Four strictly correlated dipoles in a row of two Gaussian dots

On a continuous line, the density ρ is a sum of normalized peaks, with weights 1.9 for exp(−2x²) and 2.1 for exp(−0.5(x − 4)²). Pairs at distance d repel with w = 1/d³. V is the least mean repulsion of any plan, a joint distribution of the four positions with density ρ.

Bounds on the repulsion are rounded outwards (lower ones down, upper ones up), but the terms of a sum to the nearest. Gaps come from the printed numbers.

Let N(x) be the mean number to the left of x. For falling, convex w, Seidl's plan is optimal (Colombo, De Pascale and Di Marino): draw t uniformly from (0, 1), and put the dipoles where N(x) = t, t + 1, t + 2 and t + 3. It keeps the count in every interval as steady as whole numbers allow. Here the dipoles' territories meet at x = 0.03, 2.33 and 4.06.

To bound its energy, cut t into K equal slices. Since w is convex, a pair's mean repulsion in a slice is at least w at its mean distance (Jensen), and at most the chord of w there, drawn across all distances that the positions' ranges allow (w at the least, if they are unbounded). For K = 5, with the chords from unrounded positions:
t | ranges of the positions | mean positions | repulsion ≥ | ≤
0 to 0.2 | −∞ to −0.63, 0.03 to 0.17, 2.33 to 2.93, 4.06 to 4.30 | −0.865, 0.100, 2.672, 4.180 | 1.1128 + 0.0226 + 0.0078 + 0.0588 + 0.0147 + 0.2916 ≥ 1.50 | 4.07
0.2 to 0.4 | −0.63 to −0.40, 0.17 to 0.32, 2.93 to 3.29, 4.30 to 4.57 | −0.5057, 0.2405, 3.1193, 4.4320 | 2.407 + 0.021 + 0.008 + 0.042 + 0.014 + 0.442 ≥ 2.93 | 4.11
0.4 to 0.6 | −0.40 to −0.24, 0.32 to 0.50, 3.29 to 3.57, 4.57 to 4.88 | −0.318, 0.404, 3.432, 4.715 | 2.657 + 0.019 + 0.008 + 0.036 + 0.012 + 0.474 ≥ 3.20 | 4.40
0.6 to 0.8 | −0.24 to −0.10, 0.50 to 0.81, 3.57 to 3.82, 4.88 to 5.31 | −0.169, 0.634, 3.696, 5.076 | 1.931 + 0.017 + 0.007 + 0.035 + 0.011 + 0.381 ≥ 2.38 | 3.53
0.8 to 1 | −0.10 to 0.03, 0.81 to 2.33, 3.82 to 4.06, 5.31 to ∞ | −0.03, 1.47, 3.94, 5.78 | 0.296 + 0.016 + 0.005 + 0.066 + 0.012 + 0.161 ≥ 0.55 | 1.97

Averaging over the slices, with the last upper bound standing for V in gap/V:
K | V ≥ | V ≤ | gap/V | time
1 | 1.57 | no bound | – | 0.01 s
2 | 1.70 | 21.82 | 907% | 0.01 s
5 | 2.112 | 3.616 | 68% | 0.03 s
20 | 2.210 | 2.301 | 4.1% | 0.09 s
100 | 2.2179 | 2.2224 | 0.20% | 0.4 s
500 | 2.218380 | 2.218647 | 0.012% | 2 s

The dual certificate is the Kantorovich potential u, whose slope at x is the leftward force from the other dipoles when one is at x. With u(−∞) = 0, uncertified and from unrounded positions:
x | ρ | N(x) | the others | u′ | u
−1 | 0.21 | 0.043 | 0.1, 2.5, 4.1 | 2.39 | 0.91
−0.5 | 0.92 | 0.301 | 0.2, 3.1, 4.4 | 9.99 | 3.73
0 | 1.5 | 0.950 | 2.0, 4.0, 6.0 | 0.19 | 7.83
0.5 | 0.92 | 1.599 | −0.2, 3.6, 4.9 | −9.94 | 3.80
1 | 0.21 | 1.860 | −0.1, 3.9, 5.5 | −2.33 | 1.01
1.5 | 0.054 | 1.910 | 0.0, 4.0, 5.7 | −0.46 | 0.43
2 | 0.11 | 1.948 | 0.0, 4.0, 6.0 | 0.01 | 0.34
2.5 | 0.27 | 2.040 | −1.0, 0.1, 4.1 | 0.34 | 0.43
3 | 0.51 | 2.233 | −0.6, 0.2, 4.3 | 0.85 | 0.72
3.5 | 0.74 | 2.548 | −0.3, 0.4, 4.8 | 1.04 | 1.23
4 | 0.84 | 2.950 | 0.0, 2.0, 6.0 | −0.01 | 1.56
4.5 | 0.74 | 3.352 | −0.4, 0.3, 3.2 | −1.10 | 1.20
5 | 0.51 | 3.667 | −0.2, 0.6, 3.7 | −0.93 | 0.65
5.5 | 0.27 | 3.860 | −0.1, 1.0, 3.9 | −0.46 | 0.31
6 | 0.11 | 3.952 | 0.0, 2.0, 4.0 | −0.20 | 0.16
6.5 | 0.037 | 3.987 | 0.0, 2.3, 4.0 | −0.09 | 0.09

Moving the peaks, with their shapes fixed (K = 200):
centres | V ≥ | V ≤
0, 2 | 4.4332 | 4.4350
0, 3 | 2.5255 | 2.5268
0, 6 | 2.1402 | 2.1417
0, 8 | 2.1272 | 2.1289